Grand potential of free fermions on a two-dimensional net with coordination 3, 5 and 6 at T = 1

The infinite net has sites A, B and C in each cell (r₁,r₂). The bonds are A–B, A–C, A–C(0,−1), B–B(0,1), B–C(−1,−1), B–C(−1,1), C–C(0,1) and their translates, where a bare letter means cell 0. Spinless fermions hop with the one-particle matrix h, whose elements are −1 on every bond, at zero chemical potential. With Boltzmann's constant 1, bound W = −T ln 2 − Ω, where Ω is the grand potential per site.

Bounds are rounded outwards (lower ones down, upper ones up), and the gaps between them come from the printed numbers.

Over h's eigenvalues ε, Ω = ⟨ε⟩/2 − T⟨ln 2cosh(ε/2T)⟩. So W is the mean of g(x) = ln cosh((1/2)√x) over the spectrum of x = h². As a sum of T ln(1 + x/ν²) over Matsubara frequencies ν, g has derivatives of alternating sign. The absolute entries of h map the site weights (4, 6, 7) to (20, 30, 34), at most 5 times as much, so x ≤ 25.

Summing the squares in a row of hᵏ gives the diagonal of h²ᵏ.
At A, h²: 3×1² = 3; h⁴: 3² + 14×1² = 23; h⁶: 2×8² + 7² + 3×4² + 4×3² + 11×2² + 12×1² = 317; h⁸: 23² + 2×22² + 2×20² + 4×18² + 4×17² + 2×12² + 2×7² + 2×6² + 2×5² + 14×4² + 17×2² + 6×1² = 5555.
At B, h²: 5×1² = 5; h⁴: 5² + 4² + 4×2² + 8×1² = 65; h⁶: 2×15² + 2×14² + 7² + 6×4² + 11×2² + 12×1² = 1043; h⁸: 66² + 65² + 2×41² + 2×39² + 4×18² + 2×17² + 2×14² + 2×9² + 4×8² + 6×6² + 4×5² + 7×4² + 10×3² + 4×2² + 10×1² = 18213.
At C, h²: 6×1² = 6; h⁴: 6² + 4² + 4×2² + 10×1² = 78; h⁶: 2×16² + 2×15² + 2×8² + 6×4² + 2×3² + 11×2² + 10×1² = 1258; h⁸: 78² + 66² + 2×44² + 2×41² + 2×22² + 4×20² + 2×17² + 2×14² + 2×9² + 4×8² + 8×6² + 4×5² + 5×4² + 10×3² + 7×2² + 6×1² = 22222.

For k = 0, 1, …, the moments mₖ = ⟨xᵏ⟩ begin 1, 14/3, 166/3, 2618/3, 15330, 285408, 16601950/3, 332350984/3. The means of (25 − x)xᵏ begin 61/3, 184/3, 1532/3, 19460/3, 97842, 4803650/3.

A Gauss, Radau or Lobatto rule replaces the spectrum by a few weighted nodes with the same moments up to order K, fixing none, one or both ends of x's range as nodes. The others are the roots of a polynomial that is orthogonal under the weight which vanishes at those ends. The rule integrates a Hermite interpolant of g, whose remainder has one sign, so rules with a node at 0 give lower bounds and the others upper bounds.
K = 1: Lobatto gives (61/75) g(0) + (14/75) g(25), so W ≥ 0.338.
   Gauss gives g(14/3), so W ≤ 0.497.
K = 2: Radau gives (151/249) g(0) + (98/249) g(83/7), so W ≥ 0.417.
   Radau gives 0.9249 g(184/61) + (302/4023) g(25) ≈ 0.3121 + 0.1361, so W ≤ 0.449.
K = 3: Lobatto gives 0.5187 g(0) + 0.4418 g(383/46) + 0.03953 g(25) ≈ 0 + 0.35517 + 0.07169, so W ≥ 0.4268.
   Gauss, from the roots of 151x² − 2765x + 4548, gives 0.80627 g(1.8272) + 0.19373 g(16.484) ≈ 0.17163 + 0.26231, so W ≤ 0.4340.
K = 4: Radau, from the roots of 1137x² − 26159x + 97552, gives 0.3935 g(0) + 0.472528 g(4.68199) + 0.13393 g(18.325) ≈ 0 + 0.23508 + 0.19567, so W ≥ 0.4307.
   Radau, from the roots of 14899x² − 226293x + 308404, gives 0.758776 g(1.5137) + 0.221849 g(13.675) + 0.0193748 g(25) ≈ 0.13534 + 0.26185 + 0.03514, so W ≤ 0.4324.
K = 5: Lobatto, from the roots of 154202x² − 3024508x + 8873779, gives 0.3321 g(0) + 0.493858 g(3.59165) + 0.16240 g(16.022) + 0.011636 g(25) ≈ 0 + 0.19480 + 0.21540 + 0.02110, so W ≥ 0.43130.
   Gauss, from the roots of 230344x³ − 7017069x² + 51213239x − 51730828, gives 0.69024 g(1.1995) + 0.22179 g(9.4491) + 0.087965 g(19.815) ≈ 0.09870 + 0.19718 + 0.13583, so W ≤ 0.43171.

Gaps are relative to the last row's midpoint, W ≈ 0.432, and K = 9 is skipped.
K | W ≥ | W ≤ | gap/W
6 | 0.43145 | 0.43157 | 0.028%
7 | 0.431486 | 0.431515 | 0.0067%
8 | 0.4314983 | 0.4315059 | 0.0018%
10 | 0.43150155 | 0.43150211 | 0.00013%
11 | 0.43150174 | 0.43150191 | 3.9×10⁻⁵%
These rules and 20 exact moments took 0.1 s. The high-temperature series begins 7/12 − 83/288 + 1309/4320 − 1241/3072 ≈ 0.1942, with growing terms from the second on. Over a range of T, K = 8 gives:
T | W ≥ | W ≤
4 | 0.141603 | 0.141604
2 | 0.262804 | 0.262805
1 | 0.431498 | 0.431506
1/2 | 0.60005 | 0.60099
1/4 | 0.7210 | 0.7309

The derivatives of ½√x tanh(√x/2T) and of √x alternate too. At K = 11, the first gives the energy −0.6891185 ≤ ⟨H − μN⟩ ≤ −0.6891163 per site, hence for the entropy s = (⟨H − μN⟩ − Ω)/T, 0.4355304 ≤ s ≤ 0.4355328. The second gives −0.894 ≤ Ω ≤ −0.867 at T = 0.